Ground-state phase diagram of the Ising model on the hexagonal diamond lattice

The infinite hexagonal diamond lattice has sites (1,0,−1), (0,0,0), (0,0,3), (1,0,4), repeated with periods (1,1,0), (−1,2,0) and (0,0,8), with metric R² = 8x² + 8xy + 8y² + z². Each site has a spin σ = ±1, and H = Σ J σᵢσⱼ, counting each pair once, with couplings labelled by symmetry class.

class | R² | example | pairs per site
1 | 9 | (1,0,−1) to (0,0,0), Δz = ±1 | 3/2
1′ | 9 | (0,0,0) to (0,0,3), Δz = ±3 | 1/2
3 | 25 | (0,0,−5) to (0,0,0) | 1/2

Bound the ground-state energy per site, E₀, for all real J₁, J₁′ and J₃.

With spatial averages C = ⟨σᵢσⱼ⟩, the energy per site is E = (3/2)J₁C₁ + (1/2)J₁′C₁′ + (1/2)J₃C₃. An inequality that holds in every state of a small cluster can be averaged over all the cluster's symmetry images. That makes it a linear constraint on these moments in any configuration, periodic or not. Below, a, b, c, … are the values on a cluster's sites, in order, and brackets give the classes of their pairs.

On the 4-site cluster a (1,0,4), b (0,0,3), c (0,0,0), d (1,0,−1) [ab, cd in class 1; bc in 1′; da in 3], one of a = b, b = c, c = d, d ≠ a must fail. Their failure rates obey 2(1 − C₁)/2 + (1 − C₁′)/2 + (1 + C₃)/2 ≥ 1, or L₁ = 2 − 2C₁ − C₁′ + C₃ ≥ 0.
On the 4-site cluster a (0,0,0), b (1,0,−1), c (1,0,4), d (0,0,3) [ab, cd in 1; da in 1′; bc in 3], one of a = b, b = c, c = d, d ≠ a must fail. Their failure rates obey 2(1 − C₁)/2 + (1 − C₃)/2 + (1 + C₁′)/2 ≥ 1, or L₂ = 2 − 2C₁ + C₁′ − C₃ ≥ 0.
On a (0,0,0), b (0,0,3), c (1,0,4), d (1,0,−1) [bc, da in 1; ab in 1′; cd in 3], one of a = b, b ≠ c, c ≠ d, d ≠ a must fail. Their failure rates obey (1 − C₁′)/2 + 2(1 + C₁)/2 + (1 + C₃)/2 ≥ 1, or L₃ = 2 + 2C₁ − C₁′ + C₃ ≥ 0.
On a (1,0,4), b (1,0,−1), c (0,0,0), d (0,0,3) [bc, da in 1; cd in 1′; ab in 3], one of a = b, b ≠ c, c ≠ d, d ≠ a must fail. Their failure rates obey (1 − C₃)/2 + 2(1 + C₁)/2 + (1 + C₁′)/2 ≥ 1, or L₄ = 2 + 2C₁ + C₁′ − C₃ ≥ 0.

These, with the obvious 1 + C₁′ ≥ 0, 1 − C₁′ ≥ 0, 1 + C₃ ≥ 0 and 1 − C₃ ≥ 0, enclose a polytope with 6 vertices. As E is linear, its least value at a vertex bounds E₀ from below.

vertex | k with Lₖ = 0 | C₁ | C₁′ | C₃ | E
I | 1, 2 | 1 | 1 | 1 | (3J₁ + J₁′ + J₃)/2
II | 1, 2 | 1 | −1 | −1 | (3J₁ − J₁′ − J₃)/2
III | 3, 4 | −1 | 1 | 1 | (J₁′ + J₃ − 3J₁)/2
IV | 3, 4 | −1 | −1 | −1 | (−3J₁ − J₁′ − J₃)/2
V | 1, 3 | 0 | 1 | −1 | (J₁′ − J₃)/2
VI | 2, 4 | 0 | −1 | 1 | (J₃ − J₁′)/2

Periodic structures realize these:
I: σ = +1 everywhere.
II: σ = −1 only where 2x − 2y + 3z ≡ 0, 5 mod 6 (4-site cell).
III: σ = −1 only where x − y ≡ 0 mod 3 (4-site cell).
IV: σ = −1 only where z ≡ 0 mod 2 (4-site cell).
V: σ = −1 only where z ≡ 0, 3, 4, 7 mod 16 (8-site cell).
VI: σ = −1 only where z ≡ 0, 7, 11, 12 mod 16 (8-site cell).

As all 6 are realized, the bound is always exact. A realized vertex is a ground state wherever no adjacent vertex (in brackets) is lower:
I: J₁′ + J₃ ≤ 0 (II), J₁ ≤ 0 (III), 3J₁ + 2J₃ ≤ 0 (V), 3J₁ + 2J₁′ ≤ 0 (VI).
II: J₁′ + J₃ ≥ 0 (I), J₁ ≤ 0 (IV), 2J₁′ ≥ 3J₁ (V), 2J₃ ≥ 3J₁ (VI).
III: J₁ ≥ 0 (I), J₁′ + J₃ ≤ 0 (IV), 3J₁ ≥ 2J₃ (V), 3J₁ ≥ 2J₁′ (VI).
IV: J₁ ≥ 0 (II), J₁′ + J₃ ≥ 0 (III), 3J₁ + 2J₁′ ≥ 0 (V), 3J₁ + 2J₃ ≥ 0 (VI).
V: 3J₁ + 2J₃ ≥ 0 (I), 3J₁ ≥ 2J₁′ (II), 2J₃ ≥ 3J₁ (III), 3J₁ + 2J₁′ ≤ 0 (IV).
VI: 3J₁ + 2J₁′ ≥ 0 (I), 3J₁ ≥ 2J₃ (II), 2J₁′ ≥ 3J₁ (III), 3J₁ + 2J₃ ≤ 0 (IV).

The last table starts from the box in which each moment has its own range, and admits the Lₖ by cluster size. It counts the region's vertices and those that a structure realizes. The searches whose results were kept took under 0.01 s, with candidate clusters and inequalities already listed.

inequalities | vertices | realized | relative volume
none | 8 | 4 | 1.50
up to 4 sites | 6 | 6 | 1.00